The least central charge that holds a charge −1/10 of mass 60 beside an electron, in an S state

In continuous space, with ħ = 1, take particle 1 of mass 1 and charge −1, particle 2 of mass 60 and charge −1/10, and a fixed centre of charge Z:
H = p₁²/2 + p₂²/120 − Z/r₁ − 0.1Z/r₂ + 0.1/r₁₂,
with r₁ and r₂ measured from the centre. The sector with L = 0 and even parity has a level below the 1s energy of particle 1 and the centre exactly when Z exceeds a critical value Z*. Enclose Z*.

Bounds are rounded outwards (lower ones down, upper ones up), with the final value of Z rounded down. Gaps come from the printed numbers, as does the percentage, which is rounded down.

Scaling. In the Bohr units of particle 1 and the centre, with λ = 1/Z, binding means that M(λ) = p₁²/2 + (1/60)p₂²/2 − 1/r₁ − 0.1/r₂ + 0.1λ/r₁₂ + ½ has a negative level. M rises with λ, so one trial function bounds λ* = 1/Z* from below. An upper bound needs a proof that M ≥ 0.

Counting levels. With Π the projector on particle 1's 1s state, Cauchy–Schwarz gives 1/r₁₂ ≥ Π/d(r₂), where d(r) = r + 1/r − (1/r + ½)exp(−2r) is the mean of r₁₂ in that state. Outside Π, M is then at least ½ − ⅛ − 0.3 = 0.075. So M has no more negative levels than p²/120 + v in the s wave, with v = (1/10)(λ/d − 1/r). At λ = 1.395, v is −0.11, −0.022, 0.0062, 0.0078, 0.0047 and 0.0024 at r = 0.5, 1, 2, 4, 8 and 16. By Sturm's theorem, the nodes of the zero-energy solution in a step potential below v bound the number of levels:
λ | nodes at r | levels, at most
1 | 0.33, 1.4, 8.9 | 3
1.39 | 0.34, 3.7 | 2
1.395 | 0.34 | 1
1.415 | 0.34 | 1
4.6 | none | 0
The projection alone thus gives λ* ≤ 4.6.

Temple's bound for a coupling. M = M(1.395) has at most one negative direction, so any ψ with ⟨M⟩ < 0 gives M ≥ −|Mψ⟩⟨Mψ|/|⟨M⟩|. Cauchy–Schwarz bounds |Mψ⟩⟨Mψ| by K × 0.1/r₁₂, with K = ⟨Mψ|10r₁₂|Mψ⟩. Hence λ* ≤ 1.395 + K/|⟨M⟩|, while any ψ gives λ* ≥ 1.395 − ⟨M⟩/⟨0.1/r₁₂⟩. The two sides are optimized separately and evaluated in interval arithmetic, among
ψ = P(Ω) exp(−r₁ − 6.9r₂) + P(Ω − 1) exp(−2r₁ − 29r₂),
where each P(n) is any polynomial of degree n in r₁, r₂, r₁₂ (absent for n < 0).
Ω | terms | λ* ≥ | λ* ≤ | gap/(λ* − 1) | seconds
0 | 1 | 3.0 | 6.8 | 1.4 | 0.01
1 | 5 | 3.67 | 4.13 | 0.17 | 0.01
2 | 14 | 3.764 | 3.834 | 0.025 | 0.02
3 | 30 | 3.7734 | 3.7819 | 0.0031 | 0.06
4 | 55 | 3.7742 | 3.7753 | 4.0e-4 | 0.2
5 | 91 | 3.77426 | 3.77451 | 9.0e-5 | 0.6
6 | 140 | 3.774273 | 3.774368 | 3.4e-5 | 2
7 | 204 | 3.774274 | 3.774332 | 2.1e-5 | 4
8 | 285 | 3.774275 | 3.774308 | 1.2e-5 | 8
9 | 385 | 3.774275 | 3.774295 | 7.2e-6 | 20
At Ω = 4, for example, the upper bound's function has ⟨M⟩ ≈ −0.14894 and K ≈ 0.35451. Gaps are divided by λ* − 1 ≈ 2.77. The best bounds give 0.2649501 ≤ Z* ≤ 0.2649516.

What mattered at Ω = 7:
restriction | terms | λ* ≥ | λ* ≤ | gap/(λ* − 1)
no r₁₂ in P | 64 | 3.74 | 3.97 | 0.083
only even powers of r₁₂ | 120 | 3.772 | 3.823 | 0.018
P linear in r₁₂ | 113 | 3.77425 | 3.77482 | 2.1e-4
without exp(−2r₁ − 29r₂) | 120 | 3.774274 | 3.774338 | 2.3e-5

What follows. Binding survives a net Coulomb repulsion at long range, down to a central charge at least 73.50% below 1. In the last four rungs the best trial function at its threshold has ⟨r₁₂⟩ = 2.37, 2.37, 2.37 and 2.37 (uncertified), and in the last ⟨1/r₁₂⟩ = 0.625. For Z between Z* and 0.716 the sector has exactly one bound level.